BH⁵⁺ at a bond length of 1.5: a short moment bootstrap, with its complete proof

An electron moves around two fixed nuclei on the z axis: A, of charge 5, at z = −0.75, and B, of charge 1, at z = 0.75. The boron nucleus is A, not B. The electron's distances are a from A and b from B. E is the ground-state energy. In atomic units, without the constant Coulomb energy between A and B,
  H = −∇²/2 + V, with V = −5/a − 1/b.
A large variational calculation gives E ≈ −13.1674 (computed), and the continuum starts at 0. The task is to bound E from both sides without a basis set, by a proof that can be checked by hand.

Use the prolate spheroidal coordinates λ = 2(a + b)/3 and μ = 2(a − b)/3, and let p = λ² − μ², so that λ ≥ 1, −1 ≤ μ ≤ 1 and V = 16μ/(3p) − 8λ/p. The lowest state is unique and has no nodes, so it is a function of λ and μ. With Δ = ∇²,
  |∇λ|² = 16(λ² − 1)/(9p), |∇μ|² = 16(1 − μ²)/(9p), ∇λ·∇μ = 0, Δλ = 32λ/(9p), Δμ = −32μ/(9p).

Let ψ be the lowest state, ⟨X⟩ the mean of X with weight |ψ|², and g = ∇ ln ψ. For any function f, ⟨f(H − E)⟩ = 0, which after integrating by parts reads
  ⟨f|g|²/2 + f(V − E) − Δf/4⟩ = 0.
For any vector field Y, integrating by parts gives
  ⟨Y·g + div Y/2⟩ = 0,
where div(h∇v) = ∇h·∇v + hΔv. Here Y and ∇f must stay bounded near the charges, have no jumps, and grow at most like a power, so that no boundary term is left. The bootstrap keeps a few of these identities, forgets that they come from a wave function, and allows any probability distribution of the configuration and of g that satisfies them. The bound is the lowest energy of any allowed distribution. An identity that this distribution already satisfies can't improve it alone. One that it violates may not either, if other distributions tie with it. To prove a bound, add the identities with multipliers, so that f and Y become sums. Completing the square in g gives
  ⟨f(V − E) − Δf/4 + div Y/2 − |Y|²/(2f)⟩ ≤ 0, provided that f ≥ 0.
So if the function in these brackets is nowhere negative with E₀ in place of E, then (E − E₀)⟨f⟩ ≥ 0, and E ≥ E₀. “Proved” means that this was verified rigorously for all configurations by Bernstein subdivision. Proved bounds are rounded outwards, the window comes from the printed bounds, and its percentage is rounded up. Limits are for ε → 0⁺, and a vanishing probability can still add to a mean that is large there. The distributions are rounded, so they meet even the kept identities only to within about 3% of their terms.

Each round scans a list of 11 simple identities for single additions, taking each f with its matching Y. It also looks for groups, by adding all the identities up to some degree and, if they gain, dropping the least useful in turn. It sets aside additions that gain too little, are numerically doubtful, or would bring more than 6 new identities or 12 in all. Of the rest it keeps the one with the largest estimate of ln(old gap/new gap)/(n + 1), even if another has a better bound. Here n is the number of identities added, and the gap is to the computed E. Any other additions shown are picked afterwards, and only if their bounds are worse and don't nearly tie. The tests on the distributions also come afterwards, and play no part in the choice.

Start with (1) and (2):
  (1) f = 1: ⟨|g|²⟩/2 + 16⟨μ/p⟩/3 − 8⟨λ/p⟩ − E = 0.
  (2) Y = ∇λ: ⟨∇λ·g⟩ + 16⟨λ/p⟩/9 = 0.
With f = 1 and Y = 7.5∇λ, E ≥ −50 is proved.
The allowed distribution with the lowest energy is about this one (computed), which no wave function has:
  probability 1 at λ = 1/ε + 1, μ = 0 (far away, in the midplane), with g = −7.5∇λ
  probability 15ε at λ = 1, μ = ε − 1 (at A), with g = −7.5∇λ

Round 1. Some of the candidate identities, tested on this distribution with E = −50:
  (3) Y = μ∇μ: ⟨μ∇μ·g⟩ + 8⟨1/p⟩/9 − 8⟨μ²/p⟩/3 = 0.
    Here the left side is 0 + 6.7 − 20.0 ≈ −13.3.
  (4) Y = ∇μ: ⟨∇μ·g⟩ − 16⟨μ/p⟩/9 = 0.
    Here the left side is 0 + 13.3 ≈ 13.3.
  (5) f = λ: ⟨λ|g|²⟩/2 − 8⟨λ/p⟩/9 − 8⟨λ²/p⟩ + 16⟨λμ/p⟩/3 − E⟨λ⟩ = 0.
    Here the left side tends to +∞.
  (6) Y = λ∇λ: ⟨λ∇λ·g⟩ + 8⟨λ²/p⟩/3 − 8⟨1/p⟩/9 = 0.
    Here the left side tends to −∞.
  (7) f = λ²: ⟨λ²|g|²⟩/2 + 8⟨1/p⟩/9 − 8⟨λ²/p⟩/3 − 8⟨λ³/p⟩ + 16⟨λ²μ/p⟩/3 − E⟨λ²⟩ = 0.
    Here the left side tends to +∞.
  (8) Y = λ²∇λ: ⟨λ²∇λ·g⟩ + 32⟨λ³/p⟩/9 − 16⟨λ/p⟩/9 = 0.
    Here the left side tends to −∞.
Adding identities to those kept so far would give (computed):
  (3): E ≥ −14.7
  (3) and (4): E ≥ −13.4
  (5) and (6): E ≥ −47.5
  (7) and (8): E ≥ −47.5
  (4): E ≥ −18.0
Keep (3) and (4). The optimum is near f = 1 and Y = 3.81∇λ + (3.04 − 0.732μ)∇μ.
The search goes on, and adds identities in one more round. A short proof is then sought for each round in turn, from the last back, and this is the latest round that gives one. The best bound proved along the way, by Bernstein subdivision, is E ≥ −13.354, with f = 1 + 0.05λ² − 0.34λμ and Y = (3.8265 + 0.1λ² − 1.6λμ)∇λ + (1.158 + 1.8λ − 2.05μ)∇μ.

For a short proof, settle for E₀ = −13.5. Try larger and larger scales for the multipliers, rounding them to whole numbers one at a time and optimizing the rest again. The shortest proof found has f = 21 and Y = 80∇λ + (63 − 16μ)∇μ. Then
  Δf = 0
  div Y = −32(8 − 80λ + 63μ − 24μ²)/(9p)
  |Y|² = 102400(λ² − 1)/(9p) + 16(1 − μ²)(63 − 16μ)²/(9p)
  U = f(V − E₀) − Δf/4 + div Y/2 = −(256 + 464λ − 5103p − 768μ²)/(18p)
No term of f is negative, so it remains to show that 2fU ≥ |Y|². Multiply by D = 9(λ² − μ²), which is positive:
  2DU = −256 − 464λ + 5103λ² − 4335μ²
  D|Y|² = −38896 − 32256μ + 102400λ² − 59408μ² + 32256μ³ − 4096μ⁴
  N = D(2fU − |Y|²) = 33520 − 9744λ + 32256μ + 4763λ² − 31627μ² − 32256μ³ + 4096μ⁴
N/(Df²) is lowest near λ = 1.1, μ = −0.89, so try simple squares, including some that are small there, along with factors that can't be negative in any configuration, and choose among them by linear programming:
  N = 200(1 − μ)(7 + 8μ)² + 555(4 − 5μ²)² + 25(10 − 9λ)²/2 + 10(1 + μ)(3 + 17μ²) + 9813(1 + μ)³(1 − μ) + 3747(λ − 1)² + 7λ²/2 + 3μ² + 34μ⁴
In the final forms, every term is a product of squares and of factors that are nonnegative in the allowed ranges, so N ≥ 0 everywhere, and E ≥ −13.5.

For an upper bound, try ψ = P exp(−S), with S = αλ and P a polynomial. With the parameters optimized (computed), a constant polynomial gives −6.062. Add up to three more terms, one at a time, for as long as each closes at least 5% of the gap to the computed E and leaves the working short.
For the first of them, 10 candidates are tried. The best, and a few of those that do clearly worse, would give:
  μ: −9.141
  μ⁴: −6.700
  λ³: −6.063
Keep μ.
The other nine are tried for the next term, and are listed in the same way:
  λ³: −9.141
  μ²: −11.546
  λ²: −9.141
  λμ²: −11.466
Keep μ².
The other eight are tried for the next term, and are listed in the same way:
  λ²: −11.546
  μ³: −12.727
  λμ: −11.546
Keep μ³.

Take S = 7λ/2 and P = 1 − 5μ + 25μ² − 24μ³. By the variational principle E ≤ ⟨WP² + |∇P|²/2⟩/⟨P²⟩, where ⟨X⟩ is now the mean of X with weight exp(−2S). Here
  W = V + ΔS/2 − |∇S|²/2 = 2(49 − 8λ + 24μ − 49λ²)/(9p)
  P² = 1 − 10μ + 75μ² − 298μ³ + 865μ⁴ − 1200μ⁵ + 576μ⁶
  |∇P|²/2 = 8(25 − 500μ + 3195μ² − 6700μ³ + 1964μ⁴ + 7200μ⁵ − 5184μ⁶)/(9p)
The volume element is proportional to λ² − μ², with μ from −1 to 1 and λ from 1 to ∞. Every integrand is then a polynomial times exp(−kλ), and the integrals Aₙ of λⁿ exp(−kλ) obey Aₙ = A₀ + nAₙ₋₁/k.
With the exact means, ⟨P²⟩ ≈ 171.395 and ⟨WP² + |∇P|²/2⟩ ≈ −2176.61, which proves E ≤ −12.699.

Together, −13.5 ≤ E ≤ −12.699, a window of 0.801. The continuum starts at 0, so the state is bound, and the window is at most 6.4% of its binding energy.